The one-dimensional soft-Coulomb model of [H–Be–H]³⁺

Three electrons on a continuous line repel by w(r) = 1/√(r² + 1), in atomic units. Fixed nuclei of charges 1, 4 and 1 at x = −1.5, 0 and 1.5 attract each with v(x) = −1/√((x + 1.5)² + 1) − 4/√(x² + 1) − 1/√((x − 1.5)² + 1). E is the lowest doublet. Nuclear repulsion is not included.

Bounds, including those on v, orbital energies and Onsager's cost, are rounded outwards (lower ones down, upper ones up). Gaps and the percentage recovered come from the printed numbers.

Cutting the line at ±7 with Neumann conditions can only lower E, and v ≥ −0.862 outside. With one, two or three electrons out there, their repulsion dropped and the rest bounded as below, the energy is at least −7.954 − 0.862 = −8.816, −4.375 − 2 × 0.862 = −6.099 or −3 × 0.862 = −2.586. So a lower bound for |x| < 7 holds on the whole line, up to −8.816.

At the nuclei, v(0) = −1/√3.25 − 4 − 1/√3.25 = −5.109 and v(1.5) = −1/√10 − 4/√3.25 − 1 = −3.535. Inside the cuts, orbitals 1 to 6 have energies of at least −4.375, −3.229, −2.453, −1.822, −1.386, −1.101. Dropping w gives E ≥ −2 × 4.375 − 3.229 = −11.979.

Onsager: w is positive definite, so the three electrons with countercharges 0.7, 1.5 and 0.7 at −1.5, 0 and 1.5 have energy ≥ 0, self-terms included. In place of their repulsion, v becomes −0.3/√((x + 1.5)² + 1) − 2.5/√(x² + 1) − 0.3/√((x − 1.5)² + 1), at a cost of ½(3 + 0.7² + 1.5² + 0.7²)w(0) + 2.1w(1.5) + 0.49w(3) ≤ 4.435. The new levels inside the cuts give E ≥ −2 × 2.259 − 1.416 − 4.435 = −10.369, recovering 81% of w's effect (about 1.98).

A preliminary trial state gives E ≤ −9.99. Bazley's inequality w ≥ P[P(w + c)⁻¹P]⁻¹P − c holds for any projection P and shift c > 0. If P keeps the orbital products with energy under the cutoff −9.99 + 3c, all others stay at or above −9.99, and a finite matrix gives the bound. Projected singly, the pairs in the orbitals (1,1,2), even or odd under exchange, would trade means for harmonic means:
pair | number | ⟨w⟩ | 1/⟨1/(w + 0.15)⟩ − 0.15
(1,1) even | 1 | 0.808 | 0.771
(1,2) odd | 1.5 | 0.666 − 0.096 ≈ 0.570 | 0.534
(1,2) even | 0.5 | 0.666 + 0.096 ≈ 0.762 | 0.713
First order is about −11.979 + 0.808 + 1.5 × 0.570 + 0.5 × 0.762 ≈ −9.935. The cutoff −9.54 keeps nine doublets and gives −10.017. The best trial state's main configurations in the first eight orbitals have these uncertified weights.
orbitals | energy | in that matrix's lowest state | in the best trial state
(1,1,2) | −2 × 4.375 − 3.229 = −11.979 | 0.9635 | 0.9572
(1,1,4) | −2 × 4.375 − 1.822 = −10.572 | 0.0211 | 0.0235
(1,2,3) | −4.375 − 3.229 − 2.453 = −10.057 | 0.0150 | 0.0177
(1,1,6) | −2 × 4.375 − 1.101 = −9.851 | 0.0004 | 0.0006
(1,2,5) | −4.375 − 3.229 − 1.386 = −8.990 | left out | 0.0003
all others | – | under 0.0005 | 0.0007

Rayleigh–Ritz with walls at ±7 gives upper bounds, and gaps are relative to w's effect, 1.98.
c | cutoff | Neumann states | lower | upper | gap | time
0.15 | −9.54 | 9 | −10.017 | −9.994 | 1.2% | 50 ms
0.5 | −8.49 | 24 | −10.0055 | −9.9958 | 0.49% | 60 ms
1 | −6.99 | 63 | −9.9999 | −9.9971 | 0.14% | 70 ms
2 | −3.99 | 284 | −9.99810 | −9.99769 | 0.021% | 0.12 s
3 | −0.99 | 712 | −9.99787 | −9.99776 | 0.0056% | 0.37 s
At the fixed cutoff −3.99, c = 0.1 gives −9.99928, c = 1 gives −9.99834, c = 2 gives −9.99810 and c = 2.2 gives only the omitted states' −3.99 − 3 × 2.2 = −10.59. Altogether −9.99787 ≤ E ≤ −9.99776.

Moving the three nuclei gives:
spacings | nuclear repulsion | that plus E
0.5, 0.5 | 8w(0.5) + w(1) = 7.8625 | [−3.18019, −3.18003]
1, 1 | 8w(1) + w(2) = 6.1041 | [−4.46261, −4.46248]
1.5, 1.5 | 8w(1.5) + w(3) = 4.753829 | [−5.24405, −5.24393]
2, 2 | 8w(2) + w(4) = 3.8202 | [−5.63616, −5.63580]
3, 3 | 8w(3) + w(6) = 2.6942 | [−5.92589, −5.92511]
The total falls at each step outwards.